First stop band of a dielectric stack of four layers

An infinite stack of period 1 has thicknesses d = 0.2, 0.3, 0.4 and 0.1 and permittivities ε = 9, 2, 3 and 6. Let ν be the period over the vacuum wavelength, and λ = (2πν)². At normal incidence −(p u′)′ = λ w u, with p = 1 and w = ε. Bound the edges ν₁ and ν₂ of the first gap.

Bounds are rounded outwards (lower ones down, upper ones up). Percentages come from the printed numbers, and those after “at least” are rounded down.

The edges are the two lowest antiperiodic eigenvalues λⱼ = 1/xⱼ, and by Hadamard's theorem the period's transfer matrix has (2 + tr T)/4 = Π(1 − λxⱼ). A layer with r = d/p, m = wd and φ² = λrm multiplies (u, pu′) by [[cos φ, r sin φ/φ], [−λm sin φ/φ, cos φ]]. The running product T is a power series with exact rational coefficients, shown here cut short and rounded:

through layer | r | m | T₁₁ | T₁₂ | T₂₁ | T₂₂
1 | 0.2 | 1.8 | 1 − 0.18λ + 0.0054λ² | 0.2 − 0.012λ | −1.8λ + 0.108λ² | 1 − 0.18λ + 0.0054λ²
2 | 0.3 | 0.6 | 1 − 0.81λ + 0.07155λ² | 0.5 − 0.093λ | −2.4λ + 0.396λ² | 1 − 0.39λ + 0.03375λ²
3 | 0.4 | 1.2 | 1 − 2.01λ + 0.51075λ² | 0.9 − 0.401λ | −3.6λ + 2.04λ² | 1 − 1.23λ + 0.29655λ²
4 | 0.1 | 0.6 | 1 − 2.4λ + 0.7788λ² | 1 − 0.552λ | −4.2λ + 3.36λ² | 1 − 1.8λ + 0.5796λ²

The full, unrounded product has
(2 + tr T)/4 ≈ 1 − 1.05 λ + 0.3396000 λ² − 0.04361040 λ³ + 0.002996589 λ⁴ − 0.0001281117 λ⁵ + …

The xⱼ are the Green's operator's eigenvalues, all positive, and Newton's identities give its traces sₙ = Σ xⱼⁿ:
s₁ = Σr Σm/4 = 1×4.2/4 = 1.05
s₂ ≈ 1.05 s₁ − 0.3396000 × 2 ≈ 0.4233000
s₃ ≈ 1.05 s₂ − 0.3396000 s₁ + 0.04361040 × 3 ≈ 0.2187162
s₄ ≈ 1.05 s₃ − 0.3396000 s₂ + 0.04361040 s₁ − 0.002996589 × 4 ≈ 0.1197039
s₅ ≈ 1.05 s₄ − 0.3396000 s₃ + 0.04361040 s₂ − 0.002996589 s₁ + 0.0001281117 × 5 ≈ 0.06736750

Since x₁ ≤ s₁, ν₁ ≥ 0.155 (Lyapunov, Krein). The ratio sₙ/sₙ₋₁ bounds x₁ from below, being a weighted mean of the xⱼ. Likewise the roots of (s₃ − xs₂)(s₅ − xs₄) = (s₄ − xs₃)² are Ritz values, and bound x₁ and x₂ from below. From these s₂ to s₅, x² − 0.824127x + 0.143033 ≈ 0, so x₁ ≥ 0.57565 and x₂ ≥ 0.248. Each leaves less of s₅ for the other: x₁⁵ + x₂⁵ ≤ s₅, with x₂ ≤ x₁, gives x₁ ≤ 0.58140 and x₂ ≤ 0.334. The exact traces confirm all four. Without rounding, in terms of ν = 1/(2π√x), and ending at other traces, against a true gap of about 0.087546 (uncertified, from the roots of 2 + tr T):

last trace | ν₁ | ν₂ | share of the gap proved
1 | ≥ 0.155 | ≥ 0.219 | none
2 | [0.197, 0.251] | ≥ 0.234 | none
3 | [0.205, 0.222] | ≥ 0.242 | 22.8%
4 | [0.2075, 0.2137] | [0.252, 0.501] | 43.7%
5 | [0.2087, 0.2098] | [0.275, 0.320] | 74.5%
6 | [0.209028, 0.209119] | [0.2916, 0.2998] | 94.2%
7 | [0.2090571, 0.2090641] | [0.2957, 0.2971] | 99.0%
8 | [0.2090594, 0.2090600] | [0.29647, 0.29668] | 99.8%
9 | [0.2090595, 0.2090597] | [0.296585, 0.296617] | 99.98%

Nine traces take 27 ms and forbid 0.2090597 < ν < 0.296585, a band 35% as wide as its central frequency. By their upper bounds, the two edges supply at least 55% and 27% of s₁, and 89% and 10% of s₃. The travel time is Σ√(rm) ≈ 0.600 + 0.424 + 0.693 + 0.245, so Bragg's condition gives ν ≈ 0.255, inside the gap.